Magnetization curves of an Ising model on the maple-leaf lattice, with J₁, J₁′ and J₁″

The infinite maple-leaf lattice consists of the integer points (x, y) with x + 3y not divisible by 7, with metric R² = x² + xy + y². Each site has a spin σ = ±1, and H = Σ J σᵢσⱼ, counting each pair once, with couplings labelled by symmetry class.

class | R² | example | pairs per site
1 | 1 | (1,0) to (2,0) | 1
1′ | 1 | (1,0) to (0,1) | 1
1″ | 1 | (0,1) to (1,1) | 1/2

Bound the least energy per site E₀ at each magnetization M from 0 to 1, for (J₁, J₁′, J₁″) = (8, −1, 6), (2, 1, 1) and (8, 9, −6).

With spatial averages M = ⟨σ⟩ and C = ⟨σᵢσⱼ⟩, the energy per site is E = J₁C₁ + J₁′C₁′ + (1/2)J₁″C₁″. An inequality that holds in every state of a small cluster can be averaged over all the cluster's symmetry images. That makes it a linear constraint on these moments in any configuration, periodic or not. Below, a, b, c, … are the values on a cluster's sites, in order, and brackets give the classes of their pairs. Coexisting domains of two structures attain the chord between their points (M, E). Kanamori's method proves a chord to be E₀ by writing E minus the chord as a sum of nonnegative terms.

For (8, −1, 6), E = 8C₁ − C₁′ + 3C₁″. A search of periodic cells suggests these structures, with moments (M, C₁, C₁′, C₁″):
I: σ = −1 only where 2x − y ≡ 2, 4, 6 mod 7 (6-site cell); (0, −1/3, 1/3, −1); E = −6
II: σ = −1 only where x − 4y ≡ 1, 4, 5, 16, 17, 20 mod 21 (18-site cell); (1/3, −1/3, 1, −1/3); E = −14/3
III: σ = +1 everywhere; (1, 1, 1, 1); E = 10

On the pair a (0,1), b (1,1) [in class 1″], L₁ = ⟨(1−a)(1−b)⟩ = 1 − 2M + C₁″ ≥ 0.
On the equilateral triangle a (1,0), b (0,1), c (1,1) [ac in class 1; ab in 1′; bc in 1″], ⟨(b+c−a)²⟩ = 3 − 2C₁ − 2C₁′ + 2C₁″ ≥ 1, as the sum is odd, so L₂ = 1 − C₁ − C₁′ + C₁″ ≥ 0.
On (1,0), (2,0), (1,1) [all pairs in class 1], (a+b+c)² ≥ 1 gives L₃ = 1 + 3C₁ ≥ 0.
Chord I–II is exact, as E − (4M − 6) = 2L₁ + L₂ + 3L₃ ≥ 0.
On (1,0), (2,0) [in class 1], L₄ = ⟨(1−a)(1−b)⟩ = 1 − 2M + C₁ ≥ 0.
Chord II–III is exact, as E − (22M − 12) = 3L₁ + 8L₄ + (1 − C₁′) ≥ 0.

So in a field, with energy E − hM, M = 0 for 0 < h < 4, M = 1/3 for 4 < h < 22 and M = 1 for h > 22. A linear program at fixed M also bounds E₀, starting from the range that the one-site moment leaves each term alone (Fréchet's inequalities). The table gives its bound at the M of I and II as larger clusters are admitted, and the worst gap there, relative to the 6 by which I beats a random arrangement with the same M, which has E = 0.

M | 0 | 1/3 | gap
each term alone (Fréchet) | −12 | −14/3 | 100%
plus L on ≤ 3 sites | −6 | −14/3 | 0

For (2, 1, 1), E = 2C₁ + C₁′ + (1/2)C₁″. The candidates are:
IV: σ = −1 only where 2x − y ≡ 1, 2, 5, 6, 10, 11 mod 14 (12-site cell); (0, −1/3, −1, 1/3); E = −3/2
V: σ = −1 only where x − y ≡ 0 mod 3 (18-site cell); (1/3, −1/3, −1/3, −1/3); E = −7/6
III: M = 1, E = 7/2

On (1,0), (0,1) [in class 1′], L₅ = ⟨(1−a)(1−b)⟩ = 1 − 2M + C₁′ ≥ 0.
On the sites of L₂, (a+b+c)² ≥ 1 gives L₆ = 1 + C₁ + C₁′ + C₁″ ≥ 0.
Chord IV–V is exact, as E − (M − 3/2) = (1/2)L₃ + (1/2)L₅ + (1/2)L₆ ≥ 0.
Chord V–III is exact, as E − (7M − 7/2) = (1/2)L₁ + 2L₄ + L₅ ≥ 0.
So M = 0 for 0 < h < 1, M = 1/3 for 1 < h < 7 and M = 1 for h > 7.

For (8, 9, −6), E = 8C₁ + 9C₁′ − 3C₁″. The candidates are:
IV: M = 0, E = −38/3
VI: σ = −1 only where 2x − y ≡ 3, 4 mod 7 (6-site cell); (1/3, −1/3, −1/3, 1); E = −26/3
III: M = 1, E = 14

On the sites of L₂, (a+b−c)² ≥ 1 gives L₇ = 1 − C₁ + C₁′ − C₁″ ≥ 0.
Chord IV–VI is exact, as E − (12M − 38/3) = (11/3)L₃ + 6L₅ + 3L₇ ≥ 0.
Chord VI–III is exact, as E − (34M − 20) = 8L₄ + 9L₅ + 3(1 − C₁″) ≥ 0.
So M = 0 for 0 < h < 12, M = 1/3 for 12 < h < 34 and M = 1 for h > 34. At M = 0 the linear program's bound, with Fréchet's inequalities always kept, drops from −38/3 to −20 without L₃ and −44/3 without L₇. No other single L matters there.

The searches whose results were kept took under 0.01 s, with candidate clusters and inequalities already listed.